Raising a lower bound with T1 and T2 operators, a few at a time: 8 electrons in 6 orbitals of the anion [NH-]N=S with its N1–N2–S angle at 155°

The anion HN₂S⁻ (SMILES [NH-]N=S, with its heavy atoms numbered from the left), with its N1–N2–S angle set to 155°. Bond lengths in Å: N1–N2 1.24; N2–S 1.65. We keep 8 electrons in 6 localized RHF/6-31G orbitals, and freeze the other 24. Filled in the mean field: 1 = σ(N2–S), 2 = s(S), 3 = π(N1–N2), 4 = p(S). Empty: 5 = π*(N1–N2), 6 = σ*(N2–S).

Let a_p and b_p remove an up and a down electron from orbital p, and E_pq = a_p†a_q + b_p†b_q. Then H = Σ h_pq E_pq + ½ Σ (pq|rs) (E_pq E_rs − δ_qr E_ps) is defined by these rounded integrals, with h_pq = h_qp and (pq|rs) = (qp|rs) = (rs|pq). Any others are set to zero. That can drop small repulsion integrals, apart from their mean field, which we add to h. With that and the rounding, this H is only a model of the active space. Energies are in millihartree.
h11 = −3613, h22 = −2945, h33 = −2430, h44 = −2556, h55 = −2373, h66 = −2573, h12 = −231, h16 = −119, h26 = 224, h34 = −162, h35 = 404, h45 = 22
(11|11) = 717, (11|22) = 349, (11|33) = 393, (11|44) = 376, (11|55) = 483, (11|66) = 553, (22|22) = 535, (22|33) = 198, (22|44) = 437, (22|55) = 247, (22|66) = 420, (33|33) = 522, (33|44) = 236, (33|55) = 507, (33|66) = 316, (44|44) = 425, (44|55) = 282, (44|66) = 394, (55|55) = 547, (55|66) = 391, (66|66) = 509
(12|12) = 17, (13|13) = 24, (14|14) = 22, (15|15) = 42, (16|16) = 133, (24|24) = 86, (25|25) = 11, (26|26) = 63, (34|34) = 13, (35|35) = 158, (36|36) = 8, (45|45) = 43, (46|46) = 22, (56|56) = 20
(11|12) = 27, (11|16) = 132, (11|26) = −83, (11|34) = 48, (11|35) = −141, (11|45) = −41, (22|16) = −73, (22|26) = 29, (22|35) = −44, (22|45) = 71, (33|16) = 90, (33|26) = −39, (33|35) = 34, (33|45) = −81, (44|12) = 16, (44|16) = −40, (44|26) = −20, (44|34) = 11, (44|35) = −49, (44|45) = 50, (55|16) = 118, (55|26) = −46, (55|34) = 17, (55|35) = −38, (55|45) = −78, (66|12) = 16, (66|16) = 43, (66|26) = −40, (66|34) = 29, (66|35) = −99
(12|16) = −13, (12|26) = −29, (13|14) = 17, (13|15) = −31, (13|24) = 8, (13|36) = 11, (13|56) = −19, (14|15) = −19, (14|24) = 17, (14|25) = 6, (14|36) = 6, (14|46) = −14, (14|56) = −15, (15|24) = −6, (15|25) = −6, (15|36) = −16, (15|56) = 26, (16|26) = −16, (16|34) = 17, (16|35) = −51, (16|45) = −51, (24|25) = 31, (24|46) = −18, (24|56) = −6, (26|34) = −9, (26|35) = 15, (26|45) = 13, (34|35) = −43, (36|56) = −11

E₀ is the lowest energy of this finite-basis H for 8 electrons with total spin 0. ⟨H⟩ is linear in the moments γ_pq = ⟨E_pq⟩ and Γ(pq|rs) = ⟨E_pq E_rs⟩ − δ_qr γ_ps, the spin-free one- and two-electron reduced density matrices (RDMs). As H is real, we can take the state to be real, with γ_pq = γ_qp and Γ(pq|rs) = Γ(rs|pq) = Γ(qp|sr). Minimizing ⟨H⟩ over all values of the moments that meet a chosen set of necessary conditions is a semidefinite program, and gives a lower bound (the variational 2-RDM method, or bootstrap).

Our operators are the excitations E_pq, the triplet excitations M_pq = √6 b_p†a_q, the singlet pairs S_pq = b_q a_p + b_p a_q, the triplet pairs T_pq = √6 a_q a_p, the hole pairs S† and T†, and c_p = √2 a_p and c†. The square roots only clear fractions. Averaging a state over all directions of its spin leaves γ and Γ unchanged, so we always do so, for trial states too. Then γ and Γ determine the averages of our operators' products, through ⟨a_p†a_q⟩ = γ_pq/2, ⟨a_p†b_r†b_s a_q⟩ = [2Γ(pq|rs) + Γ(ps|rq)]/6 and ⟨a_p†a_r†a_s a_q⟩ = [Γ(pq|rs) − Γ(ps|rq)]/6, and the same with a and b exchanged.

The N-representability conditions that we impose are:
- Sum rules, two for the number of electrons and one for the total spin: Σ γ_pp = 8, Σ_r Γ(pq|rr) = 7γ_pq and Σ_r Γ(pr|rq) = −2γ_pq.
- The square O†O has ⟨O†O⟩ ≥ 0 for every real combination O of the operators in a chosen basis, so that their moment matrix ⟨A†B⟩ is positive semidefinite. It has a block for each type of operator, and the constant 1 counts as type E. Complete blocks give the P (S, T), Q (S†, T†) and G (E, M) conditions.

For a cubic operator O, the three-body terms cancel in the anticommutator {O†, O} = O†O + OO†, which we take as its square. So ⟨{O†, O}⟩ ≥ 0 is one more condition on the same moments (Erdahl). Cubic operators in the basis get blocks of their own, with entries ⟨{A†, B}⟩. The blocks Ec and Ma hold the products E_pq c_r (spin 1/2) and M_pq a_r (spin 3/2), and if complete they give the T2 condition. Sc and Ta hold S_pq c_r (spin 1/2) and T_pq a_r (spin 3/2), and give T1. Not all are independent, as S_pq c_r + S_qr c_p + S_rp c_q = 0.

This H is small enough to diagonalize, so we do that first. To make a trial state, we take the main kets of the exact lowest state, and optimize and round their amplitudes. This trial state, which we don't normalize, gives an upper bound. In its kets, pq creates the singlet pair a_p†b_q† + a_q†b_p†, and pp creates a_p†b_p†.
ψ = 1000|11 22 33 44⟩ − 198|11 22 44 55⟩ − 70|22 33 44 66⟩ − 41|11 22 33 55⟩ + 38|16 22 33 45⟩ − 37|11 33 44 66⟩ − 29|11 22 35 44⟩ − 27|11 22 34 55⟩ − 22|22 33 44 55⟩ − 20|11 22 33 66⟩ − 20|12 33 44 66⟩ − 20|13 22 44 56⟩ + 17|22 44 55 66⟩ − 16|11 22 33 45⟩ − 13|11 26 33 45⟩ − 12|16 22 33 44⟩ + 12|16 22 35 44⟩ + 9|16 22 33 55⟩ + 9|16 22 34 55⟩ − 8|11 26 35 44⟩ + 7|11 44 55 66⟩ − 7|12 33 44 55⟩ + 5|11 23 44 56⟩ − 5|11 33 44 55⟩ + 5|12 44 55 66⟩ + 5|16 22 44 55⟩ + 5|22 33 55 66⟩ + 5|22 35 44 66⟩ + 4|11 22 55 66⟩ − 4|11 26 33 55⟩ − 3|11 22 44 66⟩ − 3|11 26 33 44⟩ − 3|11 26 34 55⟩ − 3|11 33 45 66⟩ − 2|12 33 45 66⟩ − |12 34 55 66⟩
Its energy is U ≈ −13317.836, and its correlation energy, counted from its first ket, is 61. The orbitals hold 1.98, 2.00, 1.92, 1.99, 0.09 and 0.03 electrons, each rounded separately. By the gap we mean U minus the lower bound, and by a gain or loss a rise or fall of the lower bound. We also use E₀ to judge our progress and decide when to stop.

We start with every linear and quadratic operator in the basis. The bound is then −13321.16.

At each step we look for single operators or small groups that would rule out the current minimizer, and shortlist them, mainly by cheap estimates that use ψ. We try each candidate by solving again, and keep the one that raises the bound most per operator. Those that we show or work through are picked afterwards: the winner, and a sample that favours large gains and violations. Choices are made before rounding, and ties or very near ties are broken arbitrarily. Gains, losses and computed bounds follow from the rounded gaps, so a very small gain or loss shows as zero. Moments, matrix entries, weights and other diagnostics are each rounded from unrounded values, so they can disagree in the last digits, or show as zero when small. Numbers are computed in floating point unless they are called proved. Proved bounds are rounded outwards, and the windows between them come from the printed numbers, as do percentages. By the minimizer we mean the optimal moments, taken near their analytic centre if they aren't unique.

The dual solution is a certificate: it writes ⟨H⟩ as the bound plus nonnegative terms, such as weighted squares. A term's slack is its value in ψ, so the slacks add up to the gap and show where the bound, or ψ, falls short. In a tight certificate, an operator's square can therefore have a large weight only if the operator nearly annihilates ψ. A certificate's split into squares isn't unique, so squares that we quote in different places can come from different splits.

Step 1. The gap is 3.32. We try 13 candidates, and show 7.
Slack in each block or other part of the certificate, leaving out any that rounds to zero: E 1.63, M 0.30, S 0.27, S† 0.53, T† 0.59.
The off-diagonal moments that lower the minimizer's energy most, relative to ψ, are Γ(16|16) = −0.154 (−0.139 in ψ; coefficient 133 in ⟨H⟩, counting every term with this moment), Γ(15|15) = −0.071 (−0.042 in ψ; coefficient 42 in ⟨H⟩) and Γ(35|35) = −0.382 (−0.376 in ψ; coefficient 158 in ⟨H⟩).
Gains from some candidates: M11a6, M12a6 and M31a3 → 0.08; M11a6, M12a6, M31a3 and M31a5 → 0.24; M13a6 and M31a6 → 0.08; M13a6, M31a6, M32a6 and M33a5 → 0.42; M13a6, M31a6 and M33a5 → 0.26; M31a6 → 0.01; S33c1, S55c1, S66c1 and S66c2 → 0.15.
A larger group can help where its members can't. So when progress is slow, we may also add many of a block's operators at once, and repeatedly drop those that the certificate needs least. Of the groups along the way that are small enough for one step (never over 14) and keep over 15% of the gain that the pruning starts with, we take the one that gains most per operator. Blocks that are hardly violated or lack fewer than four operators are left out. A dash means that the operators added gain too little to be worth pruning, or that pruning left no such group. In blocks Ec, Ma and Sc the pruning starts from only 64 of the missing operators.
block | lowest eigenvalue if complete | missing operators | gain from all | group left by pruning | its gain | per operator
Ec | −0.025 | 216 | 3.19 | E11c6, E15c3, E31c5, E36c3, E44c6, E51c3, E53c1, E55c6, E61c1, E63c3, E65c3, E65c5 | 0.37 | 0.031
Ma | −0.020 | 90 | 2.58 | M13a6, M31a6, M33a5, M53a4 | 0.48 | 0.12
Sc | −0.029 | 90 | 1.77 | S11c3, S12c3, S15c6, S25c6, S33c4, S44c3, S55c3, S55c4, S56c1, S66c3 | 0.70 | 0.070
We keep M13a6, M31a6, M33a5 and M53a4.

Step 2. The gap is 2.843. We try 30 candidates, and show 8.
Terms with most slack, taking at most one from each block: the square of E16 + 0.46 E55 + 0.42 E33 − 1.42 + … with weight 318 has 0.5; the square of M16 − 0.59 M11 − 0.53 M66 − 0.42 M35 + … with weight 34 has 0.24.
(a) For A = M31a6, B = M32a6, C = M33a5 and D = M13a6,
⟨{A†, A}⟩ = 3γ33 − 2Γ(11|33) + Γ(11|66) − Γ(13|31) − Γ(16|61) − 2Γ(33|66) − Γ(36|63) = 0.0093
⟨{A†, B}⟩ = −2Γ(12|33) + Γ(12|66) − Γ(13|32) − Γ(16|62) = 0.0074, ⟨{B†, B}⟩ = 3γ33 − 2Γ(22|33) + Γ(22|66) − Γ(23|32) − Γ(26|62) − 2Γ(33|66) − Γ(36|63) = 0.0187
⟨{A†, C}⟩ = Γ(13|65) − Γ(15|63) = 0.0005, ⟨{B†, C}⟩ = Γ(23|65) − Γ(25|63) = −0.0003, ⟨{C†, C}⟩ = 3γ33 − 3Γ(33|33) − Γ(33|55) − 2Γ(35|53) = 0.015
⟨{A†, D}⟩ = −3Γ(13|13) = −0.0325, ⟨{B†, D}⟩ = −3Γ(13|23) = 0.018, ⟨{C†, D}⟩ = −2Γ(13|56) − Γ(16|53) = −0.040, ⟨{D†, D}⟩ = 3γ11 − 2Γ(11|33) − 2Γ(11|66) − Γ(13|31) − Γ(16|61) + Γ(33|66) − Γ(36|63) = 0.258
So O = A − 0.6B + 0.5C + 0.2D has ⟨{O†, O}⟩ = −0.0034, against 0.0033 in ψ.
Adding M32a6 gains 0.186.
(b) For A = M44a5, B = M33a5 and C = M13a6,
⟨{A†, A}⟩ = 3γ44 − 3Γ(44|44) − Γ(44|55) − 2Γ(45|54) = 0.0043
⟨{A†, B}⟩ = −Γ(33|44) − 2Γ(34|43) = −0.0088, ⟨{B†, B}⟩ = 3γ33 − 3Γ(33|33) − Γ(33|55) − 2Γ(35|53) = 0.0145
⟨{A†, C}⟩ = 0, ⟨{B†, C}⟩ = −2Γ(13|56) − Γ(16|53) = −0.040, ⟨{C†, C}⟩ = 3γ11 − 2Γ(11|33) − 2Γ(11|66) − Γ(13|31) − Γ(16|61) + Γ(33|66) − Γ(36|63) = 0.26
So O = A + 0.8B + 0.1C has ⟨{O†, O}⟩ = −0.0043, against 0.0010 in ψ.
Adding M44a5 gains 0.125.
Gains from other candidates: M11a4, M51a6 and M52a6 → 0.141; M24a6 → 0.020; M34a5 → 0.004; M43a5 → 0.007; M61a5 → 0.032; M65a6 → 0.046.
We keep M32a6, which takes two electrons from s(S) and σ*(N2–S) and puts one into π(N1–N2). Since M32a6 takes an electron from the nearly empty σ*(N2–S), and its adjoint puts an electron into the nearly full s(S), both nearly annihilate ψ, and its square averages to only 0.0088 there. The new certificate has M32a6 in the square of M33a5 + 0.84 M31a6 − 0.34 M32a6 + 0.28 M13a6 + …, with weight 49.

Step 3. The gap is 2.657. We try 31 candidates, and show 8.
(a) For A = M44a5, B = M33a5 and C = M13a6,
⟨{A†, A}⟩ = 3γ44 − 3Γ(44|44) − Γ(44|55) − 2Γ(45|54) = 0.0054
⟨{A†, B}⟩ = −Γ(33|44) − 2Γ(34|43) = −0.0103, ⟨{B†, B}⟩ = 3γ33 − 3Γ(33|33) − Γ(33|55) − 2Γ(35|53) = 0.0147
⟨{A†, C}⟩ = 0, ⟨{B†, C}⟩ = −2Γ(13|56) − Γ(16|53) = −0.042, ⟨{C†, C}⟩ = 3γ11 − 2Γ(11|33) − 2Γ(11|66) − Γ(13|31) − Γ(16|61) + Γ(33|66) − Γ(36|63) = 0.26
So O = A + 0.9B + 0.1C has ⟨{O†, O}⟩ = −0.0062, against 0.0010 in ψ.
Adding M44a5 gains 0.146.
(b) The minimizer has Γ(55|66) = 0.029 (0.012 in ψ) and Γ(11|55) = 0.182 (0.176 in ψ). For A = M51a6 and B = M11a4,
⟨{A†, A}⟩ = 3γ55 − 2Γ(11|55) + Γ(11|66) − Γ(15|51) − Γ(16|61) − 2Γ(55|66) − Γ(56|65) = 0
⟨{A†, B}⟩ = −Γ(14|65) − 2Γ(15|64) = −0.014, ⟨{B†, B}⟩ = 3γ11 − 3Γ(11|11) − Γ(11|44) − 2Γ(14|41) = 0.031
So O = A + 0.4B has ⟨{O†, O}⟩ = −0.0062, against 0.014 in ψ.
Adding M11a4 and M51a6 gains 0.053, and separately they gain 0.000 and 0.001.
Gains from other candidates: M23a6 → 0.066; M34a5 → 0.004; M51a6 → 0.001; M51a6, M52a6 and M64a6 → 0.162; M53a5 → 0.045; M54a5 → 0.017.
We keep M44a5, which takes two electrons from p(S) and π*(N1–N2) and puts one into p(S). The new certificate has M44a5 in the square of M44a5 + 0.82 M33a5 + 0.64 M31a6 − 0.25 M32a6 + …, with weight 36.

Step 4. The gap is 2.511. We try 48 candidates, and show 7.
Gains from some candidates: M11a4 → 0.013; M11a4, M51a6 and M52a6 → 0.162; M23a6 → 0.075; M24a6 → 0.018; M51a6, M52a6 and M64a6 → 0.106; S33c1, S55c1 and S66c1 → 0.000; S33c4, S55c4 and S66c4 → 0.026.
We again add many operators at once and prune them. In blocks Ec, Ma and Sc the pruning starts from only 64 of the missing operators.
block | lowest eigenvalue if complete | missing operators | gain from all | group left by pruning | its gain | per operator
Ec | −0.023 | 216 | 2.378 | E11c3, E11c5, E15c1, E31c1, E35c3, E35c5, E44c3, E51c6, E53c3, E55c3, E56c1, E66c3 | 0.110 | 0.0092
Ma | −0.020 | 84 | 1.773 | M34a5, M41a6, M43a5, M53a5, M65a6 | 0.442 | 0.088
Sc | −0.026 | 90 | 1.049 | S11c3, S15c6, S33c4, S33c5, S36c1, S44c3, S45c3, S55c3, S55c4 | 0.304 | 0.034
We keep M34a5, M41a6, M43a5, M53a5 and M65a6.

In tables, O combines the new operators, and perhaps some already in the basis, so that its square has a negative average at the minimizer.

Step 5. The gap is 2.069. We try 30 candidates, and show 4.
Terms with most slack: the square of E16 − 0.41 E35 − 0.36 E45 − 1 + … with weight 304 has 0.45; the square of T16† − 0.73 T35† + 0.21 T26† − 0.18 T45† + … with weight 92 has 0.17.
Off the diagonal, the energy is lowered most by Γ(16|16) = −0.148 (−0.139 in ψ; coefficient 133 in ⟨H⟩), Γ(16|55) = −0.015 (−0.011 in ψ; coefficient 236 in ⟨H⟩) and Γ(11|16) = −0.0343 (−0.0309 in ψ; coefficient 264 in ⟨H⟩).
The minimizer has Γ(44|55) = 0.1748 (0.1714 in ψ). For A = M44a5, B = M64a6 and C = M53a4,
⟨{A†, A}⟩ = 3γ44 − 3Γ(44|44) − Γ(44|55) − 2Γ(45|54) = 0.00431
⟨{A†, B}⟩ = −Γ(45|66) − 2Γ(46|65) = −0.0063, ⟨{B†, B}⟩ = 3γ66 − Γ(44|66) − 2Γ(46|64) − 3Γ(66|66) = 0.038
⟨{A†, C}⟩ = 3Γ(35|45) = 0.150, ⟨{B†, C}⟩ = Γ(35|66) + 2Γ(36|65) = −0.004, ⟨{C†, C}⟩ = 3γ55 + Γ(33|44) − 2Γ(33|55) − Γ(34|43) − Γ(35|53) − 2Γ(44|55) − Γ(45|54) = 5.67
So O = A + 0.2B − 0.03C has ⟨{O†, O}⟩ = −0.00054, against 0.0019 in ψ.
Adding M64a6 gains 0.028.
Other candidates:
add | O | ⟨{O†, O}⟩ | in ψ | gain
M11a4, M51a6, M52a6 | M51a6 − 0.4 M52a6 + 0.3 M11a4 | −0.0051 | 0.0092 | 0.156
M54a5 | M44a5 + 0.7 M41a6 + 0.6 M65a6 + 0.55 M34a5 − 0.4 M54a5 + 0.1 M53a4 | −0.0015 | 0.0034 | 0.039
M61a4 | M34a5 + 0.8 M41a6 − 0.5 M43a5 + 0.22 M53a4 − 0.05 M61a4 | −0.0038 | 0.0039 | 0.086
We keep M61a4, which takes two electrons from σ(N2–S) and p(S) and puts one into σ*(N2–S).

Step 6. The gap is 1.983. We try 30 candidates, and show 6.
The minimizer has Γ(55|66) = 0.024 (0.012 in ψ) and Γ(11|55) = 0.180 (0.176 in ψ). For A = M51a6, B = M52a6 and C = M11a4,
⟨{A†, A}⟩ = 3γ55 − 2Γ(11|55) + Γ(11|66) − Γ(15|51) − Γ(16|61) − 2Γ(55|66) − Γ(56|65) = 0.0060
⟨{A†, B}⟩ = −2Γ(12|55) + Γ(12|66) − Γ(15|52) − Γ(16|62) = 0.0168, ⟨{B†, B}⟩ = 3γ55 − 2Γ(22|55) + Γ(22|66) − Γ(25|52) − Γ(26|62) − 2Γ(55|66) − Γ(56|65) = 0.039
⟨{A†, C}⟩ = −Γ(14|65) − 2Γ(15|64) = −0.011, ⟨{B†, C}⟩ = 0, ⟨{C†, C}⟩ = 3γ11 − 3Γ(11|11) − Γ(11|44) − 2Γ(14|41) = 0.030
So O = A − 0.4B + 0.3C has ⟨{O†, O}⟩ = −0.0051, against 0.0092 in ψ.
Adding M11a4, M51a6 and M52a6 gains 0.162, and separately they gain 0.028, 0.060 and 0.022.
Other candidates:
add | O | ⟨{O†, O}⟩ | in ψ | gain
M11a4, M51a6 | M44a5 + 0.5 M51a6 + 0.3 M11a4 − 0.25 M34a5 − 0.08 M53a4 | −0.0014 | 0.0047 | 0.123
M23a6 | M31a6 + 0.7 M33a5 − 0.4 M32a6 + 0.21 M13a6 − 0.1 M34a5 − 0.08 M23a6 | −0.00027 | 0.0014 | 0.079
M51a6, M52a6, M64a6 | M51a6 − 0.4 M52a6 + 0.3 M64a6 | −0.0052 | 0.0085 | 0.143
M54a5 | M44a5 + 0.3 M41a6 − 0.3 M54a5 + 0.2 M65a6 + 0.1 M34a5 | −0.00052 | 0.00076 | 0.037
M61a5 | M44a5 − 0.1 M34a5 + 0.1 M53a5 − 0.045 M53a4 + 0.02 M61a5 + 0.003 M61a4 | −0.000086 | 0.00044 | 0.009
We keep M23a6, which takes two electrons from π(N1–N2) and σ*(N2–S) and puts one into s(S).

Step 7. The gap is 1.904. We try 30 candidates, and show 8.
The minimizer has Γ(55|66) = 0.023 (0.012 in ψ) and Γ(11|55) = 0.180 (0.176 in ψ). For A = M51a6, B = M52a6 and C = M11a4,
⟨{A†, A}⟩ = 3γ55 − 2Γ(11|55) + Γ(11|66) − Γ(15|51) − Γ(16|61) − 2Γ(55|66) − Γ(56|65) = 0.0063
⟨{A†, B}⟩ = −2Γ(12|55) + Γ(12|66) − Γ(15|52) − Γ(16|62) = 0.0169, ⟨{B†, B}⟩ = 3γ55 − 2Γ(22|55) + Γ(22|66) − Γ(25|52) − Γ(26|62) − 2Γ(55|66) − Γ(56|65) = 0.039
⟨{A†, C}⟩ = −Γ(14|65) − 2Γ(15|64) = −0.0106, ⟨{B†, C}⟩ = 0, ⟨{C†, C}⟩ = 3γ11 − 3Γ(11|11) − Γ(11|44) − 2Γ(14|41) = 0.030
So O = A − 0.4B + 0.3C has ⟨{O†, O}⟩ = −0.0046, against 0.0092 in ψ.
Adding M11a4, M51a6 and M52a6 gains 0.146, and separately they gain 0.025, 0.059 and 0.021.
Other candidates:
add | O | ⟨{O†, O}⟩ | in ψ | gain
M41a2 | M41a6 + 0.78 M34a5 + 0.4 M65a6 − 0.2 M41a2 + 0.157 M53a4 − 0.026 M61a4 | −0.00025 | 0.0026 | 0.043
M42a6 | M41a6 + 0.75 M34a5 + 0.44 M65a6 − 0.3 M42a6 + 0.15 M53a4 − 0.02 M61a4 | −0.00056 | 0.0019 | 0.042
M43a4 | M43a5 − 0.4 M43a4 + 0.3 M65a6 − 0.04 M53a4 + 0.01 M61a4 | −0.00078 | 0.0018 | 0.027
M51a2 | M41a6 + 0.78 M34a5 + 0.4 M65a6 + 0.157 M53a4 − 0.026 M61a4 − 0.014 M51a2 | −0.00022 | 0.0018 | 0.044
M51a6 | (no short one found with round coefficients and a sizeable violation) | – | – | 0.059
M51a6, M52a6, M64a6 | M51a6 − 0.4 M52a6 + 0.3 M64a6 | −0.0049 | 0.0085 | 0.132
M63a6 | M43a5 + 0.4 M53a5 + 0.3 M65a6 + 0.2 M63a6 − 0.04 M53a4 + 0.01 M61a4 | −0.0010 | 0.0020 | 0.052
We keep M51a6, which takes two electrons from σ(N2–S) and σ*(N2–S) and puts one into π*(N1–N2). Since M51a6 takes an electron from the nearly empty σ*(N2–S), and its adjoint puts an electron into the nearly full σ(N2–S), both nearly annihilate ψ, and its square averages to only 0.017 there. The new certificate has M51a6 in the square of M43a5 − 0.78 M33a5 − 0.76 M31a6 − 0.38 M51a6 + …, with weight 38, and its cross terms with M51a6 supply −45 of the coefficient −282 of Γ(11|35) in ⟨H⟩.

Step 8. The gap is 1.845. We try 30 candidates, and show 6.
add | O | ⟨{O†, O}⟩ | in ψ | gain
M11a4 | M44a5 + 0.4 M51a6 + 0.3 M11a4 − 0.26 M34a5 − 0.08 M53a4 | −0.0010 | 0.0038 | 0.054
M11a4, M52a6 | M51a6 − 0.4 M52a6 + 0.3 M11a4 | −0.0030 | 0.0092 | 0.087
M41a2 | (no short one found with round coefficients and a sizeable violation) | – | – | 0.055
M43a4 | M43a5 − 0.4 M43a4 + 0.3 M65a6 + 0.2 M31a6 − 0.04 M53a4 + 0.013 M61a4 | −0.00035 | 0.0017 | 0.012
M52a6, M64a6 | M51a6 − 0.4 M52a6 + 0.3 M64a6 | −0.0033 | 0.0085 | 0.073
M63a6 | M43a5 + 0.4 M53a5 + 0.3 M65a6 + 0.2 M63a6 − 0.04 M53a4 + 0.01 M61a4 | −0.00056 | 0.0020 | 0.035
We keep M41a2, which takes two electrons from σ(N2–S) and s(S) and puts one into p(S).

Step 9. The gap is 1.790. We try 34 candidates, and show 5.
add | O | ⟨{O†, O}⟩ | in ψ | gain
M11a4 | M44a5 + 0.6 M51a6 + 0.3 M11a4 − 0.28 M34a5 + 0.2 M41a2 − 0.08 M53a4 | −0.0012 | 0.0054 | 0.048
M15a6 | M51a6 + 0.6 M44a5 − 0.4 M43a5 + 0.3 M41a2 − 0.2 M65a6 − 0.03 M15a6 | −0.00095 | 0.012 | 0.052
M31a2, M64a6 | M51a6 + 0.9 M44a5 + 0.4 M41a2 + 0.4 M64a6 + 0.1 M31a2 − 0.02 M53a4 | −0.0046 | 0.0090 | 0.074
M52a6, M64a6 | M51a6 − 0.4 M52a6 + 0.3 M64a6 | −0.0024 | 0.0085 | 0.070
M64a6 | M44a5 + 0.5 M51a6 + 0.3 M64a6 + 0.2 M41a2 − 0.03 M53a4 | −0.0015 | 0.0038 | 0.039
We keep M15a6, which takes two electrons from π*(N1–N2) and σ*(N2–S) and puts one into σ(N2–S).

Step 10. The gap is 1.738. We try 33 candidates, and show 6.
add | O | ⟨{O†, O}⟩ | in ψ | gain
M31a2, M54a5, M64a6 | M51a6 + 0.6 M54a5 + 0.4 M41a2 − 0.4 M43a5 + 0.4 M64a6 + 0.1 M31a2 | −0.0013 | 0.0080 | 0.111
M52a6, M54a5, M64a6 | M51a6 − 0.4 M52a6 + 0.2 M54a5 + 0.2 M64a6 − 0.02 M15a6 | −0.0019 | 0.0074 | 0.103
M54a5 | M44a5 − 0.4 M54a5 + 0.2 M41a6 + 0.2 M65a6 + 0.1 M34a5 | −0.00062 | 0.0010 | 0.031
M54a5, M64a6 | M44a5 − 0.2 M54a5 + 0.1 M64a6 + 0.1 M65a6 − 0.02 M53a4 | −0.00065 | 0.0010 | 0.068
M63a6 | M43a5 + 0.4 M53a5 + 0.3 M65a6 + 0.2 M63a6 − 0.04 M53a4 + 0.01 M61a4 | −0.00048 | 0.0020 | 0.036
M64a6 | M44a5 + 0.2 M51a6 + 0.2 M64a6 + 0.1 M53a5 − 0.03 M53a4 | −0.00067 | 0.0014 | 0.024
We keep M31a2, M54a5 and M64a6.

Step 11. The gap is 1.627. We try 31 candidates, and show 1.
Slack by part: E 0.72, M 0.08, S 0.05, S† 0.25, T† 0.23, Ma 0.30.
add | O | ⟨{O†, O}⟩ | in ψ | gain
M61a3 | (no short one found with round coefficients and a sizeable violation) | – | – | 0.029
We keep M61a3, which takes two electrons from σ(N2–S) and π(N1–N2) and puts one into σ*(N2–S).

Steps 12 and 13, showing only what we keep:
step | gap | add | O | ⟨{O†, O}⟩ | in ψ | gain
12 | 1.598 | M11a5 | (no short one found with round coefficients and a sizeable violation) | – | – | 0.030
13 | 1.568 | M52a6 | M51a6 − 0.4 M52a6 + 0.2 M31a6 + 0.2 M64a6 + 0.04 M31a2 − 0.02 M15a6 | −0.00023 | 0.0073 | 0.023

At steps 5 and 13 we also tried adding many operators at once and pruning them, but got no better small group. With 22 operators added, the bound is −13319.381 and the gap is 1.545. We stop here, after trying two more steps and undoing them, because they gain little per operator. The first one's best candidate, M11a3, would gain only 0.021. Adding many operators at once and pruning them gives no better small group.

Gains from completing one block: Ec → 1.412; Ma → 0.807; Sc → 0.289; Ta → 0.000.
Completing every cubic block would leave a gap of 0.130.

Call an orbital full if it holds over 1.5 electrons in ψ, empty if under 0.5, and otherwise half-full. This is what the bound loses when a whole class of operators is taken out of the basis, leaving aside the constant and any linear operators:
block | takes electrons from | puts them into | operators | loss
Ma | empty, full | full | 10 | 1.52
Ma | empty, empty | full | 1 | 0.039
Ma | full, full | full | 2 | 0.055
Ma | empty, full | empty | 5 | 0.520
Ma | full, full | empty | 3 | 0.292
Ma | empty, empty | empty | 1 | 0.020

A cheaper search takes the candidate with the highest score per operator at each step, without trying the others. Let −v be the lowest eigenvalue that the candidate's block would have at the minimizer, and s the average in ψ of that eigenvector's square. To offset the factors √6, we divide the violations in blocks Ma and Ta by 1.5 before comparing them. From the same start, each score picks up to 13 operators, and stops sooner if it finds no candidate that fits. These are its picks, and the gap after each:
By the violation v: S33c1, S55c1, S66c1 and S66c2 → 3.17; S35c1 → 3.10; S22c1 → 2.985; S44c1 → 2.917; S14c3, S36c5 and S56c3 → 2.733; S15c3 → 2.677; S13c4 and S56c4 → 2.635.
By the relative violation v/(v + s): M13a6 and M31a6 → 3.24; M32a6 → 3.17; M33a5 → 2.900; M44a5 → 2.611; M53a4 → 2.511; M53a5 → 2.462; M43a5 → 2.389; M65a6 → 2.284; M23a6 → 2.206; M43a4 → 2.202; M61a4 → 2.147; M34a5 → 2.088.
By their product v²/(v + s): S33c1, S55c1, S66c1 and S66c2 → 3.17; S22c1 → 3.07; S35c1 → 2.985; S44c1 → 2.917; S14c3, S36c5 and S56c3 → 2.733; S33c6, S45c1 and S56c4 → 2.599.
The search above, which also added many operators at once and pruned them, left 1.904 after 13 operators.

The sum-of-squares certificate for the conditions that we chose, rounded to rational numbers and verified in exact arithmetic, proves E₀ ≥ −13319.381. These are some of its main squares:
weight | operator | slack
365 | E16 − 0.34 E45 + 0.25 E55 − 0.66 + … | 0.38
175 | E35 − 0.21 E11 + 0.2 E53 + 0.95 + … | 0.19
64 | M43a5 − 0.4 M41a6 − 0.3 M51a6 + 0.28 M53a5 + … | 0.08
55 | M31a6 + 0.9 M33a5 + 0.76 M44a5 − 0.32 M32a6 + … | 0.07
37 | M41a6 + 0.75 M34a5 − 0.32 M33a5 + 0.3 M65a6 + … | 0.05
13 | M51a6 + 0.87 M54a5 − 0.68 M33a5 + 0.67 M44a5 + … | 0.10
To see why E35 and E53 go together, note that E35|11 22 44 55⟩ = E53|11 22 33 44⟩. These kets have amplitudes −198 and 1000 in ψ, so they cancel in E35 + 0.2 E53. Its square averages to 0.010 in ψ, against 0.084 for E35 alone.

With the trial state, we have proved −13319.381 ≤ E₀ ≤ −13317.835, a window of 1.546, or 2.5% of ψ's correlation energy. Our earlier diagonalization gave E₀ ≈ −13317.907, so the lower bound is off by 1.474 and the upper by 0.072.